Quantum Max Cut on a graph with 10 vertices and 15 edges

On 10 qubits, hᵢⱼ = (1 − SWAPᵢⱼ)/2 projects on a singlet. Bound the top eigenvalue λ of Σ hᵢⱼ over the 15 edges 1–2, 1–6, 2–3, 2–4, 3–4, 3–7, 4–5, 5–6, 6–7, 6–8, 6–9, 6–10, 8–9, 8–10, 9–10.

Bounds are rounded outwards (lower ones down, upper ones up). Percentages come from the printed bounds, and the share of λ that the matching achieves is rounded down.

Any state's score bounds λ from below. A maximum cut, {1,4,5,7,9,10} | {2,3,6,8}, misses 2–3, 4–5, 6–8, 9–10, and scores 11/2 as a product state. Singlets on the matching 1–2, 3–7, 4–5, 6–10, 8–9 leave 1/4 on the other edges, and score 5 + 10/4 = 7.5.

From above, a star of d edges has Σh ≤ (d+1)/2, so the positive parts of 2⟨h⟩ − 1 form a fractional matching. Its dual, yᵢ + yⱼ ≥ 1 with y = 1/2 on every vertex, gives λ ≤ (15 + 5)/2 = 10.

Squares of Hermitian operators are nonnegative, and expand by h² = h and {hᵢⱼ, hᵢₖ} = (hᵢⱼ + hᵢₖ − hⱼₖ)/2. Images are under the 36 symmetries generated by (9 10), (8 9), (3 4)(5 7) and (1 5)(2 4).
  (6 − 5h₁,₂ − 3h₁,₆)² = 36 − 27.5h₁,₂ − 19.5h₁,₆ − 7.5h₂,₆, weight 14, 3 images
  (9 − 6h₁,₂ − 4(h₂,₃ + h₂,₄))² = 81 − 48h₁,₂ − 36(h₂,₃ + h₂,₄) − 12(h₁,₃ + h₁,₄) − 8h₃,₄, weight 12, 3 images
  (8 − 2(h₁,₆ + h₅,₆ + h₆,₇) − 3(h₆,₈ + h₆,₉ + h₆,₁₀))² ≤ 64 − 15(h₁,₆ + h₅,₆ + h₆,₇) − 21(h₆,₈ + h₆,₉ + h₆,₁₀) − 4.5(h₈,₉ + h₈,₁₀ + h₉,₁₀) (non-edges dropped), weight 46
  (3 − 2(h₈,₉ + h₈,₁₀ + h₉,₁₀))² = 9 − 6(h₈,₉ + h₈,₁₀ + h₉,₁₀), weight 126
The weighted sum is ≥ 0, with constant 3×14×36 + 3×12×81 + 46×64 + 126×9 = 8506. Dropping non-edges, each coefficient of −h should reach 963:
  1–2, 3–7, 4–5: 14×27.5 + 12×48 = 961, short by 2 each
  1–6, 5–6, 6–7: 14×19.5 + 46×15 = 963
  2–3, 2–4, 3–4: 2×12×36 + 12×8 = 960, short by 3 each
  6–8, 6–9, 6–10: 46×21 = 966
  8–9, 8–10, 9–10: 46×4.5 + 126×6 = 963
Since h ≤ 1, λ ≤ (8506 + 15)/963 < 8.8484.

Diagonalization certifies 7.91222 ≤ λ ≤ 7.91223. Measured from the lower end, the stars are 26% off and these squares 12%. At level k of a hierarchy, a semidefinite program finds the best sum of squares of degree-k polynomials in Paulis or swaps:
  Pauli level 1 (10 moments): λ ≤ 9.7264, 23% off
  swap level 1 (69 moments): λ ≤ 8.1145, 2.6% off
  Pauli level 2 (69 moments, 0.1 s): λ ≤ 7.9278, 0.20% off
  swap level 1 plus products of two edges (160 moments, 0.2 s): λ ≤ 7.91223, <0.001% off

Uncertified ⟨h⟩ at swap level 1 (in brackets, one of several top eigenstates, symmetrized), for one edge of each symmetry class: 0.83 (0.93) on 1–2, 0.50 (0.37) on 1–6, 0.46 (0.37) on 2–3, 0.42 (0.48) on 6–8, 0.50 (0.50) on 8–9. The relaxation puts 7.656 on the 21 pairs within {1…7}, where a total spin ≥ 1/2 allows (7 − 1)(7 + 3)/8 = 7.5. That constraint alone gives 8.0658, closing 24% of the gap.

Total spin 5 scores 0. For each lower total spin S, the top eigenvalue, and its bound from swap level 1 with ⟨hS²⟩ = S(S+1)⟨h⟩ imposed:
  S = 4, irrep [9,1], dimension 10 − 1 = 9: x/2 ≈ 3.550, where x³ − 10x² + 22x − 10 = 0; bound 3.550
  S = 3, irrep [8,2], dimension 45 − 10 = 35: 5.633; bound 5.714
  S = 2, irrep [7,3], dimension 120 − 45 = 75: 6.664; bound 7.036
  S = 1, irrep [6,4], dimension 210 − 120 = 90: 7.536; bound 7.940
  S = 0, irrep [5,5], dimension 252 − 210 = 42: x/2 ≈ 7.912, where x³ − 34x² + 368x − 1272 = 0; bound 7.942
Only S = 0 and 1 have bounds reaching λ.

By the printed squares alone, the matching achieves 7.5/8.8484 ≥ 84.7% of λ.